3-state Potts model on the pyrochlore lattice, with J₁, J₂, J₃ and J₃′

The infinite pyrochlore lattice has sites (0,0,0), (1,1,0), (1,0,1), (0,1,1), repeated with periods (2,2,0), (2,0,2) and (0,2,2), with metric R² = x² + y² + z². Each site has one of 3 colours s, and H = Σ J δ(sᵢ, sⱼ), counting each pair once, with couplings labelled by symmetry class.

class | R² | example | pairs per site
1 | 2 | (0,0,0) to (1,1,0) | 3
2 | 6 | (0,0,0) to (2,−1,1) | 6
3 | 8 | (0,0,0) to (−2,2,0), no site at its midpoint | 3
3′ | 8 | (0,0,0) to (2,2,0), a site at its midpoint | 3

Bound the ground-state energy per site, E₀, for (J₁, J₂, J₃, J₃′) = (4, 4, 2, 1), (−4, 1, 1, −1) and (6, −6, −5, 5).

With spatial averages P = ⟨δ(sᵢ, sⱼ)⟩, the energy per site is E = 3J₁P₁ + 6J₂P₂ + 3J₃P₃ + 3J₃′P₃′. An inequality that holds in every state of a small cluster can be averaged over all the cluster's symmetry images. That makes it a linear constraint on these moments in any configuration, periodic or not. Below, a, b, c, … are the values on a cluster's sites, in order, and brackets give the classes of their pairs. Each step adds a constraint that the last optimum violates, and minimizes E again. The steps were picked from a wider search, with the final certificate known.

For (4, 4, 2, 1), E = 12P₁ + 24P₂ + 6P₃ + 3P₃′. Term by term, E ≥ 0 at the moments (P₁, P₂, P₃, P₃′) = (0, 0, 0, 0).
On the tetrahedron a (1,1,0), b (2,2,0), c (0,1,1), d (2,0,2) [ab, ac in class 1; ad, bc, cd in 2; bd in 3], unit weights give ⟨Σ N²⟩ = 4 + 4P₁ + 6P₂ + 2P₃ ≥ 4+1+1, or L₁ = −1 + 2P₁ + 3P₂ + P₃ ≥ 0. Here N is the total weight of the sites of one colour, and 3 integers with a given sum have the least Σ N² when as equal as possible. It was −1 at the last optimum; now linear programming gives E ≥ 6 at (0, 0, 1, 0).
On the tetrahedron a (2,1,−1), b (0,0,0), c (2,2,0), d (1,0,1) [ac, bd in 1; ab, ad, cd in 2; bc in 3′], unit weights give ⟨Σ N²⟩ = 4 + 4P₁ + 6P₂ + 2P₃′ ≥ 4+1+1, or L₂ = −1 + 2P₁ + 3P₂ + P₃′ ≥ 0. It was −1, but (1/2, 0, 0, 0) still reaches 6.
On the tetrahedron a (0,0,0), b (−2,2,0), c (0,1,1), d (−2,0,2) [ac in 1; bc, cd in 2; ab, ad, bd in 3], unit weights give ⟨Σ N²⟩ = 4 + 2P₁ + 4P₂ + 6P₃ ≥ 4+1+1, or L₃ = −1 + P₁ + 2P₂ + 3P₃ ≥ 0. It was −1/2; now E ≥ 33/5 at (2/5, 0, 1/5, 1/5).
On a (1,1,0), b (2,2,0), c (1,0,1), d (2,0,2), e (0,2,2) [ab, ac, cd in 1; ad, ae, bc, ce in 2; bd, be, de in 3], unit weights give ⟨Σ N²⟩ = 5 + 6P₁ + 8P₂ + 6P₃ ≥ 4+4+1, or L₄ = −2 + 3P₁ + 4P₂ + 3P₃ ≥ 0. It was −1/5; now E ≥ 7 at (1/3, 0, 1/3, 1/3).
The certificate is E − 7 = 3L₂ + 2L₄ + 7P₂, in which no term is negative. From above, a search of periodic cells suggests colour 1 where z ≡ 0 mod 3; colour 2 for 1; otherwise colour 3 (12-site cell). Per cell 12 of 36, 0 of 72, 12 of 36 and 12 of 36 pairs are alike, which matches the optimum, so E₀ = 7.
Relative to the ordering energy (a uniformly random configuration’s energy minus this one’s), 15 − 7 = 8, the gap went 88%, 13%, 13%, 5.0%, 0, and dropping one constraint reopens it to 13% (L₂) or 5.0% (L₄). For general couplings the multipliers are 3J₁ − 3J₃ − 6J₃′ on L₁, 3J₃′ on L₂, 2J₃ + 2J₃′ − J₁ on L₄ and 6J₂ + J₃ + J₃′ − 5J₁ on P₂. Varying J₃′ alone, the proof holds for 0 ≤ J₃′ ≤ 1.

For (−4, 1, 1, −1), E = −12P₁ + 6P₂ + 3P₃ − 3P₃′. With L₁ to L₄, E ≥ −15 at (1, 0, 0, 1).
On (−1,−1,0), (0,0,0), (1,0,1) [ab, bc in 1; ac in 2], weights 1, −1, 1 give ⟨Σ N²⟩ = 3 − 4P₁ + 2P₂ ≥ 1, or L₅ = 1 − 2P₁ + P₂ ≥ 0. It was −1; now E ≥ −9 at (1, 1, 0, 1).
On (0,0,0), (2,2,0), (2,0,2) [bc in 3; ab, ac in 3′], weights −1, 1, 1 give ⟨Σ N²⟩ = 3 + 2P₃ − 4P₃′ ≥ 1, or L₆ = 1 + P₃ − 2P₃′ ≥ 0. It was −1; now E ≥ −15/2 at (1, 1, 0, 1/2).
On the regular tetrahedron a (0,0,0), b (2,2,0), c (2,0,2), d (0,2,2) [bc, bd, cd in 3; ab, ac, ad in 3′], weights −1, 1, 1, 1 give ⟨Σ N²⟩ = 4 + 6P₃ − 6P₃′ ≥ 1+1, or L₇ = 1 + 3P₃ − 3P₃′ ≥ 0. It was −1/2; now E ≥ −7 at (1, 1, 0, 1/3).
The certificate is E + 7 = 6L₅ + L₇. Take colour 1 at (0,0,0), (1,1,0), (3,3,0), (1,0,1), (0,1,1), (0,2,2), (1,2,3), (0,3,3); otherwise colour 2, with periods (2,0,2), (2,4,−2), (−2,4,2) (16-site cell). Per cell 36 of 48, 48 of 96, 16 of 48 and 32 of 48 pairs are alike, and the moments are (3/4, 1/2, 1/3, 2/3), so E₀ = −7.
Relative to the ordering energy, −2 + 7 = 5, the gap went 160%, 40%, 10%, 0, and dropping one constraint reopens it to 120% (L₅) or 10% (L₇). The simpler choice of colour 1 where x + y − z ≡ 0 mod 8; otherwise colour 2 (8-site cell) has moments (3/4, 1/2, 1/2, 3/4), so the certificate's nonzero term is L₇ = 1/4, and it lies 1/4 above the lower bound.

For (6, −6, −5, 5), E = 18P₁ − 36P₂ − 15P₃ + 15P₃′. With L₁ to L₇, E ≥ −51 at (0, 1, 1, 0).
On (0,0,0), (1,1,0), (2,−1,1) [ab in 1; ac, bc in 2], weights 1, 1, −1 give ⟨Σ N²⟩ = 3 + 2P₁ − 4P₂ ≥ 1, or L₈ = 1 + P₁ − 2P₂ ≥ 0. It was −1; now E ≥ −33 at (0, 1/2, 1, 0).
On (2,−2,0), (0,0,0), (1,0,1) [bc in 1; ac in 2; ab in 3], weights −1, 1, 1 give ⟨Σ N²⟩ = 3 + 2P₁ − 2P₂ − 2P₃ ≥ 1, or L₉ = 1 + P₁ − P₂ − P₃ ≥ 0. It was −1/2, but (1, 1, 1, 0) still reaches −33.
On (0,0,0), (2,2,0), (1,0,1) [ac in 1; bc in 2; ab in 3′], weights 1, 1, −1 give ⟨Σ N²⟩ = 3 − 2P₁ − 2P₂ + 2P₃′ ≥ 1, or L₁₀ = 1 − P₁ − P₂ + P₃′ ≥ 0. It was −1; now E ≥ −28 at (1/3, 2/3, 2/3, 0).
On a (1,1,0), b (2,2,0), c (0,1,1), d (2,0,2), e (3,1,2), f (1,3,2) [ab, ac, de in 1; ad, bc, be, bf, cd, cf in 2; ae, af, bd, ef in 3; ce, df in a further class 4, with R² = 10], weights 2, 1, 1, −1, −1, −1 give ⟨Σ N²⟩ = 9 + 10P₁ − 10P₂ − 8P₃ ≥ 1, or L₁₁ = 4 + 5P₁ − 5P₂ − 4P₃ ≥ 0. It was −1/3; now E ≥ −107/4 at (1/3, 2/3, 7/12, 0).
On the tetrahedron a (0,0,0), b (2,2,0), c (0,1,1), d (2,0,2) [ac in 1; bc, cd in 2; bd in 3; ab, ad in 3′], weights 1, 1, −1, 1 give ⟨Σ N²⟩ = 4 − 2P₁ − 4P₂ + 2P₃ + 4P₃′ ≥ 1+1, or L₁₂ = 1 − P₁ − 2P₂ + P₃ + 2P₃′ ≥ 0. It was −1/12; now E ≥ −369/14 at (5/14, 9/14, 9/14, 0).
On a (4,0,0), b (1,1,0), c (1,0,1), d (3,2,1), e (3,1,2) [bc, de in 1; ad, ae, bd, ce in 2; be, cd in 3; ab, ac in 4], weights 1, 1, 1, −1, −1 give ⟨Σ N²⟩ = 5 + 4P₁ − 8P₂ − 4P₃ + 4P₄ ≥ 1, or 1 + P₁ − 2P₂ − P₃ + P₄ ≥ 0. On a (0,0,0), b (2,2,0), c (2,−1,1), d (0,1,1), e (2,0,2) [ad, ce in 1; ac, bd, de in 2; be in 3; ab, ae, cd in 3′; bc in 4], weights 1, 1, −1, −1, 1 give ⟨Σ N²⟩ = 5 − 4P₁ − 6P₂ + 2P₃ + 6P₃′ − 2P₄ ≥ 1, or 2 − 2P₁ − 3P₂ + P₃ + 3P₃′ − P₄ ≥ 0. Adding these two cancels P₄ and leaves L₁₃ = 3 − P₁ − 5P₂ + 3P₃′ ≥ 0. It was −4/7; now E ≥ −699/28 at (1/7, 4/7, 13/28, 0).
On a (4,0,0), b (1,1,0), c (1,0,1), d (3,2,1), e (3,1,2) [bc, de in 1; ad, ae, bd, ce in 2; be, cd in 3; ab, ac in 4], weights 1, 1, 1, −1, −1 give ⟨Σ N²⟩ = 5 + 4P₁ − 8P₂ − 4P₃ + 4P₄ ≥ 1, or 1 + P₁ − 2P₂ − P₃ + P₄ ≥ 0. On a (3,0,−1), b (3,−1,0), c (0,0,0), d (1,1,0), e (2,2,0), f (1,0,1) [ab, cd, cf, de, df in 1; ad, ae, bf, ef in 2; af, bd in 3; ce in 3′; ac, bc, be in 4], weights −1, −1, 1, 1, 1, 1 give ⟨Σ N²⟩ = 6 + 10P₁ − 4P₂ − 4P₃ + 2P₃′ − 6P₄ ≥ 1+1, or 2 + 5P₁ − 2P₂ − 2P₃ + P₃′ − 3P₄ ≥ 0. Adding these two with weights 3 and 1 cancels P₄ and leaves L₁₄ = 5 + 8P₁ − 8P₂ − 5P₃ + P₃′ ≥ 0. It was −3/4; now E ≥ −24 at (1/2, 1/2, 1, 0).
The certificate is E + 24 = (9/2)L₁₀ + (3/2)L₁₃ + 3L₁₄ + 3P₃′. Take colour 1 at (0,0,0), (−2,2,0), (3,3,0), (1,0,1), (0,1,1), (3,2,1), (2,3,1), (0,−2,2), (1,−1,2), (−2,0,2), (−1,1,2), (0,−1,3), (−1,0,3), (2,1,3), (1,2,3), (1,1,4); otherwise colour 2, with periods (4,4,0), (4,0,4), (0,4,4) (32-site cell). Per cell 48 of 96, 96 of 192, 96 of 96 and 0 of 96 pairs are alike, which matches the optimum, so E₀ = −24.
Relative to the ordering energy, −6 + 24 = 18, the gap went 150%, 50%, 50%, 22%, 15%, 13%, 5.4%, 0, and dropping one constraint reopens it to 4.0% (L₁₃) or 5.4% (L₁₄). Dropping just L₁₀ costs nothing. As P₁ = 1/2 − (5/4)L₁₀ + (1/4)L₁₃ + (1/2)P₃′, any configuration within ε of E₀ has 1/2 − (5/18)ε ≤ P₁ ≤ 1/2 + (1/6)ε.

The searches whose results were kept took 0.2 s, with candidate clusters and inequalities already listed.